Model of an ion on sidebands of two modes with a Stark term: second level of a sector

A doublet (σz = ±1, σ₊ = σ₋† = |↑⟩⟨↓|) couples to untruncated oscillators a and b. In units of a's quantum,
H = a†a + b†b + 1.5σz − 0.25σz a†a + 0.25(a²σ₊ + a†²σ₋) + 0.8(b†σ₊ + bσ₋).
Enclose the second-lowest eigenvalue E among the states that H connects to |1,0,↓⟩ (one quantum in a, none in b).

Bounds are rounded outwards (lower ones down, upper ones up). Gaps come from the printed numbers.

a²σ₊ annihilates |1,0,↓⟩, and b†σ₊ and a†²σ₋ alternately generate |1,0,↓⟩, |1,1,↑⟩, |3,1,↓⟩, |3,2,↑⟩, |5,2,↓⟩, …. In this chain d(n) = ⟨n|H|n⟩ and β(n) = ⟨n−1|H|n⟩², counting sites from 0.
|2j+1,j,↓⟩: d(2j) = (2j+1) + j − 1.5 + 0.25(2j+1) = 3.5j − 0.25, β(2j) = 0.0625(2j+1)(2j).
|2j+1,j+1,↑⟩: d(2j+1) = (2j+1) + (j+1) + 1.5 − 0.25(2j+1) = 2.5j + 3.25, β(2j+1) = 0.64(j+1).
Thus d = −0.25, 3.25, 3.25, 5.75, 6.75, 8.25, 10.25, 10.75, … and β = 0, 0.64, 0.375, 1.28, 1.25, 1.92, 2.625, 2.56, ….

For any weight q > 0, a link can lower the energy by at most qψ(n)² + (β/q)ψ(n−1)², by a completed square. So H ≥ diag R, with R(n) = d(n) − q(n) − β(n+1)/q(n+1) and q(0) = 0. For the tail, q(2j) = 0.625(2j+1) and q(2j+1) = 1.25(j+1) give, for n ≥ 1,
R(2j) = 3.5j − 0.25 − 0.625(2j+1) − 0.512 = 2.25j − 1.387,
R(2j+1) = 2.5j + 3.25 − 1.25(j+1) − 0.1(2j+2) = 1.05j + 1.8.
Beyond site 5, R(n) ≥ R(7) = 4.95 ≥ x = 2.455, so there the pivots of H − x, eliminated inwards by p(n) = d(n) − x − β(n+1)/p(n+1), are at least q(n). From q(6) = 4.375, rounding down:
p(5): 5.795 − 2.625/4.375 → 5.195
p(4): 4.295 − 1.92/5.195 → 3.925
p(3): 3.295 − 1.25/3.925 → 2.976
p(2): 0.795 − 1.28/2.976 → 0.364
p(1): 0.795 − 0.375/0.364 → −0.236
p(0): −2.705 + 0.64/0.236 → 0.006
With one negative pivot, Sylvester's law of inertia allows at most one level below x, so E ≥ 2.455.

Cutting the chain after site 5 can only raise each level (Ritz). At x = 2.457, rounding up:
p(5): 5.793 → 5.793
p(4): 4.293 − 1.92/5.793 → 3.962
p(3): 3.293 − 1.25/3.962 → 2.978
p(2): 0.793 − 1.28/2.978 → 0.364
p(1): 0.793 − 0.375/0.364 → −0.237
p(0): −2.707 + 0.64/0.237 → −0.006
Two are negative, so E < 2.457.

Likewise, with more digits and enough sites to converge, for levels 1 to 3:
level | uncoupled | lower | upper
1 | −0.25 | −0.4293 | −0.4292
2 | 3.25 | 2.4560 | 2.4561
3 | 3.25 | 3.7056 | 3.7057
Levels 2 and 3 stay at least 1.24 apart.

Levels 1 to 3 have the mean spacing D ≈ 2.07. Each row is a separate certificate, whose pivots keep more digits than the worked ones.
last site kept | lower (pivots) | upper (chain cut there) | gap/D | time
1 | 0.86 (tail) | 3.43 | 1.2 | 3 ms
2 | 2.39 | 2.74 | 0.17 | 3 ms
3 | 2.448 | 2.484 | 0.017 | 3 ms
5 | 2.45594 | 2.45624 | 1.4e-4 | 3 ms
6 | 2.456071 | 2.456083 | 5.8e-6 | 3 ms
8 | 2.456075810 | 2.456075829 | 9.2e-9 | 3 ms
(tail): set by the least R further out.

The uncertified eigenvector's largest weights are 64.9% on |3,1,↓⟩, 22.9% on |1,1,↑⟩ and 9.4% on |3,2,↑⟩, with ⟨a†a⟩ ≈ 2.52, ⟨b†b⟩ ≈ 1.08 and ⟨σz⟩ ≈ −0.353.